Deep tunnelling of CD₃ in difluoro(methyl)silane

The CD₃ group of difluoro(methyl)silane (SMILES C[SiH](F)F) turns about its C–Si bond. In cm⁻¹, on 2π-periodic functions,

H = −2.85 d²/dφ² + V, V = 456(1 − cos 3φ)/2 + (1 − cos 6φ)/2.

V was fitted to MP2/def2-TZVPP energies along a relaxed scan, and F = 2.85 comes from the reduced moment of inertia; the rounded numbers define H.

The ground state, of energy E₀, has period 2π/3. The lowest level whose state gains a phase exp(2πi/3) over that angle lies higher by δ. Bound δ without subtracting two energies. All claims are about this model, not about experiment.

Bounds on E₀, δ and the integrals M and R are rounded outwards (lower ones down, upper ones up), but the tabulated q± and ψ± to the nearest. Ratios, percentages and bounds on δ come from the printed numbers.

Put θ = 3φ, let ψ be the ground state, and write M = ∫ψ² dθ and R = ∫ψ⁻² dθ over one period. Write the other state as fψ, with f(θ + 2π) = exp(2πi/3)f(θ). Then δ = min 25.65∫ψ²|f′|²/∫ψ²|f|². Over any period f changes by √3|f|, so by Cauchy–Schwarz 3|f|² ≤ R∫ψ²|f′|², and δ ≥ 76.95/(MR). Since 4·1 < 456, V rises all the way from θ = 0 to π, and ψ falls. Now try f = 1 + (exp(2πi/3) − 1)t, with t(θ) = R⁻¹∫₀^θ ψ⁻². It has |f|² = 1 − 3t(1 − t), and ψ²t ≤ θ/R up to π, so ∫ψ²|f|² ≥ M − 3π²/R and δ ≤ 76.95/(MR − 3π²).

A rough E₀ is enough. With c = cos θ, exp(2c) has local energy 126.4 − 176.7c + 101.6c² ≥ 49.5, which is Barta's lower bound. The state cos^8(θ/2) has ⟨c⟩ = 8/9 and energy 25.65·8²/60 + 456/18 + 17/(9·10) ≈ 27.36 + 25.33 + 0.19. So 49.5 ≤ E₀ ≤ 52.9.

Start at the barrier top with ψ = 1, ψ′ = 0, and follow ψ″ = qψ, q = (V − E₀)/25.65, into the well. By Sturm's comparison a larger q makes ψ larger. On 4 steps of 45°, use q₊ = (max V − 49.5)/25.65 or q₋ = (min V − 52.9)/25.65, with values of ψ± at each step's end:

θ | V | q₋ | q₊ | ψ₋ | ψ₊
180° to 135° | 456.0 to 389.7 | 13.13 | 15.85 | 8.64 | 11.4
135° to 90° | 389.7 to 229.0 | 6.865 | 13.26 | 80.1 | 208
90° to 45° | 229.0 to 67.3 | 0.5606 | 6.998 | 270 | 1970
45° to 0° | 67.3 to 0.0 | −2.062 | 0.6932 | held | 6830

The first entries are cosh(3.624π/4) and cosh(3.981π/4). ψ₋ is held constant from the step on which it would turn down, since the true ψ keeps rising. Integrating exactly, M ≤ 2∫ψ₊² ≤ 3.29×10⁷ and R ≤ 2∫ψ₋⁻² ≤ 0.553, which already proves δ ≥ 4.22×10⁻⁶ cm⁻¹. The table refines the steps, and its starred rows use 52.616 ≤ E₀ ≤ 52.617, from 11 plane waves and a Schur complement.

steps | M | R | δ | upper/lower | time
4 | [166000, 3.29×10⁷] | [0.502, 0.553] | [4.22×10⁻⁶, 0.000924] | 220 | 1 ms
20 | [1910000, 5960000] | [0.5036, 0.5091] | [2.53×10⁻⁵, 8.01×10⁻⁵] | 3.2 | 2 ms
100 | [2890000, 4040000] | [0.5044, 0.5072] | [3.75×10⁻⁵, 5.28×10⁻⁵] | 1.41 | 7 ms
500 | [3130000, 3740000] | [0.5046, 0.5069] | [4.05×10⁻⁵, 4.88×10⁻⁵] | 1.20 | 40 ms
2500 | [3180000, 3680000] | [0.5046, 0.5069] | [4.12×10⁻⁵, 4.80×10⁻⁵] | 1.17 | 200 ms
2500* | [3223000, 3250000] | [0.506642, 0.506667] | [4.673×10⁻⁵, 4.713×10⁻⁵] | 1.0086 | 200 ms
20000* | [3235100, 3238600] | [0.5066529, 0.5066565] | [4.6896×10⁻⁵, 4.6949×10⁻⁵] | 1.0011 | 1.3 s

At 2500 steps the rough E₀ accounts for 95% of ln(upper/lower). In the end E₀ is known to 0.001 cm⁻¹ and δ to 5.3×10⁻⁸, or 0.11% of itself; subtraction would need both levels to 10 digits (uncertified, it gives 4.6923×10⁻⁵). Half a tunnelling period of the CD₃ group in difluoro(methyl)silane is about 3.6×10⁻⁷ s. Mathieu's deep-well formula 153.9·√(2/π)·s^(3/4)·exp(−4√s), with s = 456/25.65 ≈ 17.7778 and the term 1(1 − cos 6φ)/2 ignored, gives 5.04×10⁻⁵, or 1.07 times the lower bound.

Gaps and ratios use the printed bounds unless stated. Intermediate decimals and uncertified values are each rounded from full precision. The final bounds are the row with 20000 steps, and the worked staircase is the first row.